Anticommuting sets for seven Pauli strings on five qubits

Each site has a spin ½ with Pauli matrices X, Y, Z, and a string is a product of these. Enclose the lowest eigenvalue E₀ of
  (a) H = 4X₁X₂ + 3Y₁Y₃ − 4X₁Z₄ − 2X₂X₃ − 4Z₂X₅ − 2Z₁Z₂Z₄ − X₂Z₃X₅
  (b) H = −X₁X₂ − Y₁Y₃ − X₁Z₄ − 2X₂X₃ − Z₂X₅ − Z₁Z₂Z₄ + 2X₂Z₃X₅
  (c) H = X₁X₂ + Y₁Y₃ + X₁Z₄ − X₂X₃ − Z₂X₅ − Z₁Z₂Z₄ + X₂Z₃X₅

Bounds are rounded outwards (lower ones down, upper ones up). Percentages come from the rounded numbers as printed.

(a) Giving each term its own lowest eigenvalue, E₀ ≥ −20. These terms anticommute:
  X₁X₂ with Y₁Y₃, Z₂X₅
  Y₁Y₃ with X₁Z₄, X₂X₃, Z₁Z₂Z₄, X₂Z₃X₅
  X₁Z₄ with Z₁Z₂Z₄
  X₂X₃ with Z₂X₅, Z₁Z₂Z₄, X₂Z₃X₅
  Z₂X₅ with X₂Z₃X₅
  Z₁Z₂Z₄ with X₂Z₃X₅
A sum Σ aP of mutually anticommuting strings squares to Σ a², so it is at least −√(Σ a²). Splitting the terms into such groups,
  4X₁X₂ − 4Z₂X₅ ≥ −√(16 + 16) = −4√2
  −2X₂X₃ − X₂Z₃X₅ ≥ −√(4 + 1) = −√5
  3Y₁Y₃ − 4X₁Z₄ − 2Z₁Z₂Z₄ ≥ −√(9 + 16 + 4) = −√29
and E₀ ≥ −4√2 − √5 − √29 ≥ −13.2781.

Putting a = ⟨P⟩ gives Σ⟨P⟩² ≤ 1 on any such set. These inequalities can be added with weights, even where the sets overlap. The weighted sets
  5 × {Y₁Y₃, X₁Z₄, Z₁Z₂Z₄}
  5 × {X₁X₂, Z₂X₅}
  2 × {X₂X₃, Z₂X₅, X₂Z₃X₅}
  1 × {Y₁Y₃, X₂X₃, Z₁Z₂Z₄, X₂Z₃X₅}
add up to 5⟨X₁X₂⟩² + 6⟨Y₁Y₃⟩² + 5⟨X₁Z₄⟩² + 3⟨X₂X₃⟩² + 7⟨Z₂X₅⟩² + 6⟨Z₁Z₂Z₄⟩² + 3⟨X₂Z₃X₅⟩² ≤ 13. By Cauchy–Schwarz, with each squared coupling divided by its coefficient in that sum,
  ⟨H⟩² ≤ 13·(16/5 + 9/6 + 16/5 + 4/3 + 16/7 + 4/6 + 1/3) = 34177/210,
so E₀ ≥ −12.7573.

For an upper bound, start from the uniform mixture with X₁X₂ = −1, X₂X₃ = X₁Z₄ = 1. With c = cos θ and s = sin θ, U = exp(iθG/2) has U†PU = cP + i·sPG if P anticommutes with G. Apply U in turn for
  G = Y₂X₃X₅, c₁ = 4/5, s₁ = 3/5
  G = Z₁Y₃Z₄, c₂ = 24/25, s₂ = 7/25
  G = Y₁Z₂, c₃ = 24/25, s₃ = 7/25
  G = Y₃X₅, c₄ = 12/13, s₄ = 5/13
Only products of the fixed strings have nonzero means in the starting state, so ⟨X₁X₂⟩ = −c₁c₂ = −96/125, ⟨Y₁Y₃⟩ = −s₂ = −7/25, ⟨X₁Z₄⟩ = c₂c₃ = 576/625, ⟨X₂X₃⟩ = c₁c₂c₃c₄ = 27648/40625, ⟨Z₂X₅⟩ = s₁ = 3/5, ⟨Z₁Z₂Z₄⟩ = c₂s₃ = 168/625, ⟨X₂Z₃X₅⟩ = c₁c₂c₃s₄ = 2304/8125. This gives ⟨H⟩ = 4·(−96/125) + 3·(−7/25) − 4·(576/625) − 2·(27648/40625) − 4·(3/5) − 2·(168/625) − 2304/8125 ≤ −12.1807.

Hence −12.7573 ≤ E₀ ≤ −12.1807, a gap of 4.7% of the trial energy's depth below the spectrum's mean (at 0). Numerically (uncertified) E₀ ≈ −12.3056, so the lower bound has 78% of the slack.

(b) Term by term, E₀ ≥ −9. Grouping the terms,
  −X₁X₂ − Z₂X₅ ≥ −√(1 + 1) = −√2
  −2X₂X₃ − Y₁Y₃ − Z₁Z₂Z₄ + 2X₂Z₃X₅ ≥ −√(4 + 1 + 1 + 4) = −√10
  −X₁Z₄ ≥ −1
and E₀ ≥ −1 − √2 − √10 ≥ −5.5765.

The weighted sets
  1 × {Y₁Y₃, X₁Z₄, Z₁Z₂Z₄}
  1 × {X₁X₂, Z₂X₅}
  1 × {X₂X₃, Z₂X₅, X₂Z₃X₅}
  2 × {Y₁Y₃, X₂X₃, Z₁Z₂Z₄, X₂Z₃X₅}
add up to ⟨X₁X₂⟩² + 3⟨Y₁Y₃⟩² + ⟨X₁Z₄⟩² + 3⟨X₂X₃⟩² + 2⟨Z₂X₅⟩² + 3⟨Z₁Z₂Z₄⟩² + 3⟨X₂Z₃X₅⟩² ≤ 5. By Cauchy–Schwarz,
  ⟨H⟩² ≤ 5·(1 + 1/3 + 1 + 4/3 + 1/2 + 1/3 + 4/3) = 175/6,
so E₀ ≥ −5√42/6 ≥ −5.4007.

For an upper bound, start from the uniform mixture with X₁X₂ = X₁Z₄ = 1, X₂Z₃X₅ = −1. Apply U in turn for
  G = Y₃X₅, c₁ = 21/29, s₁ = 20/29
  G = Y₁Z₂, c₂ = 24/25, s₂ = 7/25
  G = X₁Y₂X₅, c₃ = 24/25, s₃ = 7/25
  G = Z₁Y₃Z₄, c₄ = 40/41, s₄ = −9/41
Then ⟨X₁X₂⟩ = c₃c₄ = 192/205, ⟨Y₁Y₃⟩ = −c₂s₄ = 216/1025, ⟨X₁Z₄⟩ = c₂c₄ = 192/205, ⟨X₂X₃⟩ = s₁c₂c₃c₄ = 18432/29725, ⟨Z₂X₅⟩ = s₃ = 7/25, ⟨Z₁Z₂Z₄⟩ = s₂ = 7/25, ⟨X₂Z₃X₅⟩ = −c₁c₂c₃c₄ = −96768/148625. This gives ⟨H⟩ = −192/205 − 216/1025 − 192/205 − 2·(18432/29725) − 7/25 − 7/25 + 2·(−96768/148625) ≤ −5.1862.

Hence −5.4007 ≤ E₀ ≤ −5.1862, a gap of 4.1% of the trial energy's depth below the spectrum's mean (at 0). Numerically E₀ ≈ −5.2167, so the lower bound has 86% of the slack.

(c) Term by term, E₀ ≥ −7. Grouping the terms,
  X₁X₂ − Z₂X₅ ≥ −√(1 + 1) = −√2
  −X₂X₃ + Y₁Y₃ − Z₁Z₂Z₄ + X₂Z₃X₅ ≥ −√(1 + 1 + 1 + 1) = −2
  X₁Z₄ ≥ −1
and E₀ ≥ −3 − √2 ≥ −4.4143.

The weighted sets
  2 × {Y₁Y₃, X₁Z₄, Z₁Z₂Z₄}
  2 × {X₁X₂, Z₂X₅}
  1 × {X₂X₃, Z₂X₅, X₂Z₃X₅}
  2 × {Y₁Y₃, X₂X₃, Z₁Z₂Z₄, X₂Z₃X₅}
add up to 2⟨X₁X₂⟩² + 4⟨Y₁Y₃⟩² + 2⟨X₁Z₄⟩² + 3⟨X₂X₃⟩² + 3⟨Z₂X₅⟩² + 4⟨Z₁Z₂Z₄⟩² + 3⟨X₂Z₃X₅⟩² ≤ 7. By Cauchy–Schwarz,
  ⟨H⟩² ≤ 7·(1/2 + 1/4 + 1/2 + 1/3 + 1/3 + 1/4 + 1/3) = 35/2,
so E₀ ≥ −√70/2 ≥ −4.1834.

For an upper bound, start from the uniform mixture with X₁X₂ = X₁Z₄ = −1, X₂X₃ = 1. Apply U in turn for
  G = Y₃X₅, c₁ = 21/29, s₁ = −20/29
  G = Y₁Z₂, c₂ = 12/13, s₂ = −5/13
  G = X₁Y₂X₅, c₃ = 12/13, s₃ = −5/13
  G = Z₁Y₃Z₄, c₄ = 24/25, s₄ = −7/25
Then ⟨X₁X₂⟩ = −c₃c₄ = −288/325, ⟨Y₁Y₃⟩ = c₂s₄ = −84/325, ⟨X₁Z₄⟩ = −c₂c₄ = −288/325, ⟨X₂X₃⟩ = c₁c₂c₃c₄ = 72576/122525, ⟨Z₂X₅⟩ = −s₃ = 5/13, ⟨Z₁Z₂Z₄⟩ = −s₂ = 5/13, ⟨X₂Z₃X₅⟩ = s₁c₂c₃c₄ = −13824/24505. This gives ⟨H⟩ = −288/325 − 84/325 − 288/325 − 72576/122525 − 5/13 − 5/13 − 13824/24505 ≤ −3.9564.

Hence −4.1834 ≤ E₀ ≤ −3.9564, a gap of 5.7% of the trial energy's depth below the spectrum's mean (at 0). Numerically E₀ ≈ −4.0019, so the lower bound has 80% of the slack.